Ten pairs in 20 levels of a Dirac cone, with constant pairing

A grain has 20 twofold levels at ε₁, …, ε₂₀ = 0, 0.5, 1.1, 1.6, 2.3, 3, 3.7, 4.6, 5.7, 7.3, 11.7, 13.3, 14.4, 15.3, 16, 16.7, 17.4, 17.9, 18.5, 19. With b_i† creating a pair in level i and n_i = b_i†b_i = 0 or 1, H = Σ 2ε_i n_i − Σ G_ij b_i†b_j, where G_ij = 0.3 for all i and j. Bound the lowest energy E of 20 electrons that are all paired (184,756 states).

Bounds are rounded outwards (lower ones down, upper ones up). Gaps come from the printed numbers.

The best single filling of ten levels gives E ≤ 59.6 − 3 = 56.6. Second-order perturbation theory lowers that by 0.3²/8.8 + 0.3²/12 + 0.3²/12 + 0.3²/14.2 + … (100 terms) ≈ 0.373, to 56.227, which the bounds below show to be over E. ⟨H⟩ is linear in the positive matrix P_ij = ⟨b_i†b_j⟩ of trace 10, and a single pair's energies are ≥ −0.84, 0.62, 1.85, 2.92, …, so E ≥ 10·(−0.84) = −8.40. Yang's cap of 10·11/20 = 11/2 on P's eigenvalues gives E ≥ (11/2)·(−0.84) + (9/2)·0.62 ≥ −1.83.

Projected BCS gives E ≤ 56.1130 and diagonalization gives E ≤ 56.1063, a gain of 0.4937 on the single filling, and gaps are shares of that. Minimizing ⟨H⟩ under more and more conditions that every state obeys (⪰ 0 marks a Gram matrix) gives lower bounds:
(1) P ⪰ 0, ⟨n_i⟩ ≤ 1 and Σ⟨n_i⟩ = 10 (210 moments, 50 ms): E ≥ 24.3518, gap 6432%. This optimum has |P(1,2)| = 1.00, above √((1 − ⟨n₁⟩)(1 − ⟨n₂⟩)) = √((1 − 1.00)(1 − 1.00)), which (2) forbids.
(2) Holes, ⟨b_i b_j†⟩ ⪰ 0 (210 moments, 50 ms): E ≥ 56.1024, gap 0.79%.
(3) Positive density matrices for all 190 sets of two levels (400 moments, 0.4 s): E ≥ 56.1024, no gain to these digits.
(4) ⟨n_i n_j⟩ ⪰ 0 and Σ_j ⟨n_i n_j⟩ = 10⟨n_i⟩ (400 moments, 0.5 s): E ≥ 56.1029, gap 0.69%.
(5) The 40 matrices ⟨m b_i†b_j + (1 − m) b_j b_i†⟩ ⪰ 0, with m = n_k or 1 − n_k and i, j ≠ k (400 moments, 0.7 s): E ≥ 56.1029, no gain to these digits.
At (5), dropping (2) gives 56.0900, (3) gives 56.1024 and (4) gives 56.1024.

Some of the moments at some of these optima (uncertified), beside the trial states':
optimum | (1) | (2) | (4) | projected BCS | diagonalization
⟨n₁⟩ | 1.00 | 1.00 | 1.00 | 1.00 | 1.00
⟨n₇⟩ | 1.00 | 1.00 | 1.00 | 1.00 | 1.00
⟨n₈⟩ | 1.00 | 1.00 | 1.00 | 1.00 | 1.00
⟨n₉⟩ | 1.00 | 1.00 | 1.00 | 1.00 | 1.00
⟨n₁₀⟩ | 0.70 | 0.99 | 0.99 | 0.99 | 0.99
⟨n₁₁⟩ | 0.07 | 0.01 | 0.01 | 0.01 | 0.01
⟨n₁₂⟩ | 0.05 | 0.005 | 0.005 | 0.005 | 0.005
⟨n₁₃⟩ | 0.04 | 0.004 | 0.004 | 0.004 | 0.004
⟨n₁₄⟩ | 0.03 | 0.003 | 0.003 | 0.003 | 0.003
⟨n₂₀⟩ | 0.02 | 0.002 | 0.002 | 0.002 | 0.002
P(10,1) | 0.84 | 0.004 | 0.004 | 0.003 | 0.003
P(10,9) | 0.84 | 0.01 | 0.01 | 0.01 | 0.01
P(10,11) | 0.22 | 0.05 | 0.05 | 0.04 | 0.05
P(10,12) | 0.18 | 0.04 | 0.04 | 0.03 | 0.04
P(10,20) | 0.10 | 0.02 | 0.02 | 0.02 | 0.02
P's top eigenvalue | 10.00 | 1.06 | 1.06 | 1.05 | 1.05

In all, E is 56.1029 to 56.1063, with the lower bound from step (4), whose own certificate isn't printed. Other sectors are bounded by separate runs of step (5) and of the trial states. A single electron added to level 11 blocks it and brings ε = 11.7, for an energy of 67.8959 to 67.8977, while 10 pairs have 56.1029 to 56.1063 and 11 have 79.0826 to 79.0899. The first minus the mean of the other two, an odd–even difference, is 0.2978 to 0.3050, so an unpaired electron in this level costs energy.